Ground-state phase diagram of the hard-core lattice gas on the star lattice

The infinite star lattice has sites (0,−5), (−5,0), (5,0), (3,1), (1,3), (0,5), repeated with periods (4,4) and (−4,8), with metric R² = x² + xy + y². Each site has an occupation n = 0 or 1, and H = Σ V nᵢnⱼ − Σ μ nᵢ, counting each pair once, with couplings labelled by symmetry class. No two particles may form a pair of class 1, 2, 3 or 4.

class | R² | example | pairs per site
1 | 3 | (5,0) to (3,1) | 1
2 | 4 | (3,1) to (1,3) | 1/2
3 | 13 | (5,0) to (1,3) | 2
4 | 25 | (5,0) to (0,5) | 1
5 | 27 | (7,0) to (1,3) | 1
6 | 28 | (5,0) to (−1,4) | 1

Bound the ground-state energy per site, E₀, for all real V₅, V₆ and μ.

With spatial averages θ = ⟨n⟩ and P = ⟨nᵢnⱼ⟩, the energy per site is E = −μθ + V₅P₅ + V₆P₆. An inequality that holds in every state of a small cluster can be averaged over all the cluster's symmetry images. That makes it a linear constraint on these moments in any configuration, periodic or not. Below, a, b, c, … are the values on a cluster's sites, in order, and brackets give the classes of their pairs.

On the pair a (7,0), b (1,3) [in class 5], L₁ = ⟨b(1−a)⟩ = θ − P₅ ≥ 0.
On the 5-site cluster a (3,1), b (−3,4), c (−5,0), d (1,−4), e (4,−1) [ea excluded; ab, de in class 5; bc, cd in 6], one of a = b, b = c, c = d, d = e, e ≠ a must fail. Their failure rates obey 2(2θ − 2P₅) + 2(2θ − 2P₆) + (1 − 2θ) ≥ 1, or L₂ = 3θ − 2P₅ − 2P₆ ≥ 0.
On a (1,−4), b (4,−1), c (0,5), d (−4,3), e (−5,0) [de excluded; ab in 5; bc, cd, ea in 6], one of a = b, b = c, c = d, d ≠ e, e = a must fail. Their failure rates obey (2θ − 2P₅) + 3(2θ − 2P₆) + (1 − 2θ) ≥ 1, or L₃ = 3θ − P₅ − 3P₆ ≥ 0.
On a (4,−1), b (5,0), c (3,1), d (1,3), e (−1,4), f (0,5) [ab, ac, ad, ae, bc, bd, bf, cd, ce, cf, de, df, ef excluded; af, be in 6], the integer N = a+b+c+d+e+f has ⟨N⟩ = 6θ and ⟨N²⟩ = 6θ + 4P₆, so (N−1)(N−2) ≥ 0 gives L₄ = 1 − 6θ + 2P₆ ≥ 0.
On a (4,−3), b (4,−1), c (5,0), d (7,0), e (3,1), f (1,3) [ab, ac, ae, bc, bd, be, bf, cd, ce, cf, de, ef excluded; ad, af, df in 5], N = a+b+c+d+e+f has ⟨N⟩ = 6θ and ⟨N²⟩ = 6θ + 6P₅, so (N−1)(N−2) ≥ 0 gives L₅ = 1 − 6θ + 3P₅ ≥ 0.
On a (4,−3), b (4,−1), c (5,0), d (−4,1), e (3,1), f (−4,3), g (1,3), k (−3,4), l (−1,4), m (−5,5), o (0,5), add these lines, whose means follow the arrows:
  2o + a + d + g + l − (c + m) − 2(e + k) → 0
  2ek − (ag + dl) → 0, in class 5
  −2(cl + gm) − 4(bo + fo) → −12P₆
  ck + em − (ao + do) → 0, in a further class 8, with R² = 48
  4bf − 4ad → 0, in a further class 8′, with R² = 48
Over 46 allowed states the least sum is −2, so L₆ = 1 − 6P₆ ≥ 0.
On a (1,−4), b (3,−4), c (−1,−3), d (4,−3), e (−3,−1), f (4,−1), g (−4,1), k (3,1), l (−4,3), m (1,3), o (−3,4), p (−1,4), add:
  −(af + be + cl + dm + gp + ko) → −6P₅
Over 65 allowed states the least sum is −1, so L₇ = 1 − 6P₅ ≥ 0.

These, with the obvious P₅ ≥ 0 and P₆ ≥ 0, enclose a polytope with 7 vertices. As E is linear, its least value at a vertex bounds E₀ from below.

vertex | k with Lₖ = 0 | θ | P₅ | P₆ | E
I | 4, 5 | 1/6 | 0 | 0 | −μ/6
II | 1, 2, 3 | 0 | 0 | 0 | 0
III | 3, 5, 6 | 1/6 | 0 | 1/6 | (V₆ − μ)/6
IV | 4, 5, 6 | 2/9 | 1/9 | 1/6 | (2V₅ + 3V₆ − 4μ)/18
V | 1, 4, 7 | 1/6 | 1/6 | 0 | (V₅ − μ)/6
VI | 2, 3, 4, 6, 7 | 2/9 | 1/6 | 1/6 | (3V₅ + 3V₆ − 4μ)/18
VII | 1, 2, 7 | 1/6 | 1/6 | 1/12 | (2V₅ + V₆ − 2μ)/12

Periodic structures realize these:
I: particles only where x + 2y ≡ 2 mod 6 (6-site cell).
II: the empty lattice.
III: particles only where x − y ≡ 2 mod 8 (12-site cell).
IV: particles only where 7x + 2y ≡ 1, 17 mod 18 (18-site cell).
V: particles only at (3,1), (−3,4), (0,7), with periods (12,0), (0,12) (18-site cell).
VI: particles only at (0,−5), (4,−3), (−8,−1), (7,0), (−4,1), (1,3), (9,4), (−1,9), with periods (16,−8), (4,16) (36-site cell).
VII: particles only at (4,−3), (−8,−1), (7,0), (1,3), (9,4), (−1,9), with periods (16,−8), (4,16) (36-site cell).

As all 7 are realized, the bound is always exact. A realized vertex is a ground state wherever no adjacent vertex (in brackets) is lower:
I: μ ≥ 0 (II), V₆ ≥ 0 (III), 2V₅ + 3V₆ ≥ μ (IV), V₅ ≥ 0 (V).
II: μ ≤ 0 (I), V₆ ≥ μ (III), V₅ ≥ μ (V), 3V₅ + 3V₆ ≥ 4μ (VI), 2V₅ + V₆ ≥ 2μ (VII).
III: V₆ ≤ 0 (I), μ ≥ V₆ (II), 2V₅ ≥ μ (IV), 3V₅ ≥ μ (VI).
IV: μ ≥ 2V₅ + 3V₆ (I), μ ≥ 2V₅ (III), V₅ ≥ 0 (VI).
V: V₅ ≤ 0 (I), μ ≥ V₅ (II), 3V₆ ≥ μ (VI), V₆ ≥ 0 (VII).
VI: 4μ ≥ 3V₅ + 3V₆ (II), μ ≥ 3V₅ (III), V₅ ≤ 0 (IV), μ ≥ 3V₆ (V), 2μ ≥ 3V₆ (VII).
VII: 2μ ≥ 2V₅ + V₆ (II), V₆ ≤ 0 (V), 3V₆ ≥ 2μ (VI).

The last table starts from the box in which each moment has its own range, and admits the Lₖ by cluster size. It counts the region's vertices and those that a structure realizes. The searches whose results were kept took 0.2 s, with candidate clusters and inequalities already listed.

inequalities | vertices | realized | relative volume
none | 8 | 1 | 569
up to 2 sites | 6 | 1 | 284
up to 5 sites | 6 | 1 | 154
up to 6 sites | 7 | 5 | 1.02
up to 11 sites | 7 | 6 | 1.01
up to 12 sites | 7 | 7 | 1.00